Heat-bath dynamics of a binary source with two bits of memory

A doubly infinite stationary sequence of bits continues with a 1 after 00, 01, 10 and 11 with probabilities 1/2, 3/4, 1/4 and 1/3. At rate 1 each site is redrawn given all the others. Bound the generator's gap Δ in equilibrium.

All bounds are rounded outwards (lower ones down, upper ones up), and net rates are rounded down. The percentage width comes from the printed bounds, as does the percentage after “at least”, which is rounded down.

Minus the generator is H = Σhᵢ, with projectors hᵢ = 1 − (conditional average over site i). In each context, with a dot for that site, the odds of 0:1 are
4:3 in 00·00
4:1 in 00·01 10·00
1:4 in 00·10 01·00
3:2 in 00·11 11·00
3:4 in 01·01 10·10
3:32 in 01·10
9:16 in 01·11 11·10
12:1 in 10·01
9:2 in 10·11 11·01
27:8 in 11·11

Path coupling gives Δ ≥ κ if a one-site difference between two copies always heals faster, by κ, than it spreads. It spreads to a neighbour at the difference of that neighbour's two flip rates. The worst contexts, one for each net rate:
context | healing rate | spreading rates at offsets −2,−1,1,2 | net
0001·1011 | 1 | 2/5, 1/5, 15/143, 72/175 | −0.117
1001·1001 | 1 | 30/77, 1/5, 1/5, 30/77 | −69/385
0000·0011 | 1 | 8/35, 13/35, 13/35, 12/55 | −73/385
0000·0000 | 1 | 8/35, 13/35, 13/35, 8/35 | −1/5
0000·1011 | 1 | 8/35, 1/5, 13/35, 72/175 | −37/175
So it fails.

H² is H plus anticommutators, and only nearby ones can be negative. They obey {hᵢ,hⱼ} ≥ −c(hᵢ + hⱼ), with c the largest canonical correlation below 1 between the two sites, given the rest. The leading cases at each distance, one for each nonzero value:
context | joint weights | c²
00··00 | [[4,3], [3,12]] | 39²/(7·15·7·15) = 169/1225
00··10 | [[12,48], [3,32]] | 240²/(60·35·15·80) = 4/175
00··11 | [[36,24], [9,16]] | 360²/(60·25·45·40) = 6/125
01··01 | [[36,3], [144,32]] | 720²/(39·176·180·35) = 12/1001
01··10 | [[27,36], [36,64]] | 432²/(63·100·63·100) = 144/30625
01··11 | [[81,18], [108,32]] | 648²/(99·140·189·50) = 216/67375
10··11 | [[108,72], [9,16]] | 1080²/(180·25·117·88) = 18/715
00·1·00 | [[3,12], [12,8]] | 120²/(15·20·15·20) = 4/25
00·1·01 | [[9,12], [36,8]] | 360²/(21·44·45·20) = 12/77
00·1·11 | [[27,48], [108,32]] | 4320²/(75·140·135·80) = 144/875
01·1·11 | [[81,144], [864,256]] | 103680²/(225·1120·945·400) = 3456/30625
10·1·01 | [[27,36], [36,8]] | 1080²/(63·44·63·44) = 900/5929
10·1·11 | [[81,144], [108,32]] | 12960²/(225·140·189·176) = 432/2695
11·1·11 | [[243,432], [432,128]] | 155520²/(675·560·675·560) = 5184/30625
So c ≤ 13/35 and 72/175 at distances 1 and 2: H² ≥ (1 − 2Σc)H has coefficient −0.566 and fails.

The transfer matrix on 00, 01, 10, 11 is [[6,6,0,0], [0,0,3,9], [9,3,0,0], [0,0,8,4]]/12. From (x − 1)(48x³ + 8x² + 13x + 5) = 0 its top eigenvalue is 1, with left vector (12, 8, 8, 9) and right (1, 1, 1, 1). So P(000) = 6/37, P(001) = 6/37, P(010) = 2/37, P(011) = 6/37, P(100) = 6/37, P(101) = 2/37, P(110) = 6/37, P(111) = 3/37.

Upper bounds. A test function Σₓe^(ikx)uₓ gives Δ ≤ f/S, its Dirichlet form over its variance, per site. Below, [w] is 1 where the string w occurs and 0 elsewhere. For u = [0] at k = π/2, f sums probability × rate × |change|² over one direction of each move that contributes: 00(1→0)00 9/296 × 4/7 × 1; 00(1→0)01 3/296 × 4/5 × 1; 00(1→0)10 3/37 × 1/5 × 1; 00(1→0)11 3/74 × 3/5 × 1; 10(1→0)00 3/296 × 4/5 × 1; 10(1→0)01 1/296 × 12/13 × 1; 10(1→0)10 1/37 × 3/7 × 1; 10(1→0)11 1/74 × 9/11 × 1; 01(1→0)00 3/37 × 1/5 × 1; 01(1→0)01 1/37 × 3/7 × 1; 01(1→0)10 4/111 × 3/35 × 1; 01(1→0)11 2/111 × 9/25 × 1; 11(1→0)00 3/74 × 3/5 × 1; 11(1→0)01 1/74 × 9/11 × 1; 11(1→0)10 2/111 × 9/25 × 1; 11(1→0)11 1/111 × 27/35 × 1. S is the Fourier sum of the covariances at all distances. The best few distinct bounds from each length of string, with k the best multiple of π/2 or π/3 for each u:
u | mean | covariance at distance 0, 1, … | k | S | f | Δ ≤
[0] | 20/37 | 340/1369, 44/1369, −104/1369 | π/2 | 0.454 | 0.186 | 0.410
[00] | 12/37 | 300/1369, 78/1369, −33/1369 | π/3 | 992/2701 | 0.2365 | 0.644
[11] | 9/37 | 252/1369, 30/1369, −44/1369 | π/2 | 0.2712 | 0.1724 | 0.636
[001] | 6/37 | 186/1369, −36/1369, −36/1369 | π/2 | 0.2185 | 0.1793 | 0.821
[011] | 6/37 | 186/1369, −36/1369, −36/1369 | π/2 | 0.217 | 0.162 | 0.747
[0011] | 9/74 | 585/5476, −81/5476, −81/5476, −81/5476 | π/2 | 0.155 | 0.129 | 0.833
Optimizing u on 3, 4, 5, 7, 9 sites (4, 8, 16, 64, 256 parameters, 0.7 s) gives Δ ≤ 0.3792, 0.3789, 0.3787, 0.3786, 0.3786 at k = 7π/16.

Lower bounds. Let εₘ be the least nonzero level of m consecutive terms with the worst fixed boundary. Terms more than 2 apart commute, so their products are ≥ 0, and ‖h‖ ≤ 1. Squaring the block and adding its translates, as Knabe did, then gives Δ ≥ (mεₘ − 2²)/(m − 2), which no length below makes positive. A semidefinite program also finds a γ for which H² − γH splits into positive m-term pieces and positive distant products, so Δ ≥ γ.
m | largest matrix | εₘ ≥ | that boundary | unknowns in the program | γ | seconds
3 | 8 | 0.6132 | 00…11 | 96 | 0.358 | 0.09
4 | 16 | 0.5021 | 00…00 | 448 | 0.3709 | 0.2
5 | 32 | 0.5144 | 00…01 | 1920 | 0.3720 | 2
6 | 64 | 0.4555 | 00…00 | – | not run | 0.05
7 | 128 | 0.4641 | 00…01 | – | not run | 0.1
8 | 256 | 0.4373 | 00…00 | – | not run | 0.8

So 0.3720 ≤ Δ ≤ 0.3786, a width of 1.7% of the upper bound. The level ε₈ exceeds Δ by at least 15%.